Two qubits with antisymmetric exchange, and one mode with transverse coupling

With Pauli matrices X, Y, Z and an untruncated oscillator a, in units of a's quantum,
H = Z₁ + Z₂ − 0.5(X₁Z₂ − Z₁X₂) + a†a + X₂(a + a†).
Bound the ground energy E from below, by sums of squares and by constraints on the ground state's moments.

Bounds are rounded outwards (lower ones down, upper ones up). Gaps and percentages come from the printed numbers, unless stated otherwise.

H is real. A Ritz state with up to 12 quanta gives E ≤ −2.80288444, which is S ≈ 0.567 below the uncoupled level at −2.236. Dropping the square A†A with A = X₂ + a leaves −1 + Z₁ + Z₂ − 0.5(X₁Z₂ − Z₁X₂), so E ≥ −3.2361, a gap of 0.76 S.

Any other squares A†A may be dropped too, if what remains acts on the qubits alone. Letting A combine a, a† and qubit operators of the same symmetry gives −2.8454, closing 90% of that gap. Further terms in A, the best pair first, with the runners-up in brackets:
X₂a and X₂a†: −2.8100, 98% closed (in their place, the pair with Z₁X₂a would reach about −2.8112 and that with Z₂a −2.8232).
iY₂a and iY₂a†: −2.8045, 99.6% closed (in their place, the pair with Z₂a would reach about −2.8045 and that with iZ₁Y₂a −2.8046).

Pruned and rounded, such a certificate is H = R + Σ Qᵢⱼvᵢ†vⱼ, with Q positive semidefinite and given by its lower triangle:
v = (1, X₂, iY₂, iX₁Y₂, a, a†, X₂a, X₂a†),
Q = [0.051; −0.07, 1.101; 0.053, −0.512, 0.248; −0.021, 0.201, −0.097, 0.039; 0.005, 0.505, −0.219, 0.086, 0.335; −0.053, 0.447, −0.219, 0.086, 0.177, 0.196; 0.012, 0.466, −0.199, 0.078, 0.176, 0.176, 0.306; 0.036, −0.418, 0.199, −0.078, −0.176, −0.176, −0.177, 0.163].
Expanding reproduces H's terms with oscillators, here up to adjoints:
X₂a: 0.012 + 0.036 + 0.505 + 0.447 = 1
a†a: 0.335 + 0.196 + 0.306 + 0.163 = 1
a: 0.005 − 0.053 + 0.466 − 0.418 = 0
iY₂a: 0.219 − 0.219 = 0
Z₂a: 0.199 − 0.199 = 0
iX₁Y₂a: −0.086 + 0.086 = 0
X₁Z₂a: −0.078 + 0.078 = 0
a²: 0.177 − 0.177 = 0
X₂a²: −0.176 + 0.176 = 0
X₂a†a: 2·0.176 − 2·0.176 = 0
What remains is R = −1.798 + 0.194X₁ + Z₁ + 0.492X₂ − 0.024Z₂ − 0.098X₁Z₂ + 0.5Z₁X₂, whose lowest eigenvalue gives E ≥ −2.83. This short version closes 94% of the first gap.

Allowing every A that is linear in the oscillator is the same as minimizing ⟨H⟩ over moments of degree 2 with all ⟨A†A⟩ ≥ 0, and gives −2.8042. An eigenstate also has ⟨[H, O]⟩ = 0, which that optimum violates. Of the most violated cases, these four gain most, with shares from unrounded bounds:
[H, X₁a²] = −2X₁X₂a − 2X₁a² + 2iY₁a² + iY₁X₂a² has the mean 0.052. Imposed alone, it closes 15% of what is left.
[H, Z₂a] = −iY₂ − Z₂a − iZ₁Y₂a − 2i(Y₂a² + Y₂a†a) has the mean −0.031. Imposed alone, it closes 13% of what is left.
[H, X₂a²] = −2a − 2X₂a² + 2iY₂a² − iX₁Y₂a² has the mean 0.045. Imposed alone, it closes 12% of what is left.
[H, Z₁Z₂a] = −iZ₁Y₂ + i(Y₁a − Y₂a) − Z₁Z₂a − 2i(Z₁Y₂a² + Z₁Y₂a†a) has the mean 0.030. Imposed alone, it closes 12% of what is left.
A ground state has ⟨O†[H, O]⟩ ≥ 0 as well, since O cannot lower its energy. One case limits the fourth moment:
O = a²: ⟨2X₂a†²a + 2a†²a²⟩ ≤ 0.

In the table O runs over the products whose commutator fits the degree, and ⟨Oᵢ†[H, Oⱼ]⟩ is a positive matrix. A row keeps the bound from a subset of its constraints if that came out higher.
constraints | moments | lower bound | gap/S | time
degree 2: squares | 51 | −2.8042 | 0.0023 | 20 ms
and [H, O] | 51 | −2.802916 | 5.6e-5 | 20 ms
and O†[H, O] | 51 | −2.80288448 | 7.1e-8 | 70 ms
degree 4: squares alone | 125 | −2.8041 | 0.0021 | 70 ms
and O†[H, O] for O = a² | 125 | −2.80308 | 3.4e-4 | 50 ms
and [H, O] | 125 | −2.802895 | 1.9e-5 | 90 ms
and O†[H, O] | 125 | −2.80288448* | 7.1e-8 | 0.3 s
*Proved, but the solver was too inaccurate to tell whether these constraints give more.
Squares of degree 4 alone gain nothing beyond numerical accuracy, as their quartic terms cannot cancel. The solver's residuals are bounded with the ground state's ‖aᵏψ‖ ≤ 1, which follows from taking those powers for O. Maximizing ⟨H⟩ under the last row's constraints gives E ≤ −2.8028843 with no trial state.

With ⟨H⟩ held below the Ritz bound, the sixth row encloses these moments of the equal mixture of ground states:
moment | first row's optimum (uncertified) | proved
⟨Z₁⟩ | −0.961 | [−0.9614, −0.9613]
⟨Z₂⟩ | −0.500 | [−0.4980, −0.4978]
⟨X₁Z₂⟩ | 0.246 | [0.2464, 0.2465]
⟨Z₁X₂⟩ | −0.812 | [−0.8198, −0.8194]
⟨X₂a⟩ | −0.747 | [−0.7472, −0.7469]
⟨a²⟩ | 0.747 | [0.7469, 0.7472]
⟨a†a⟩ | 0.681 | [0.6834, 0.6838]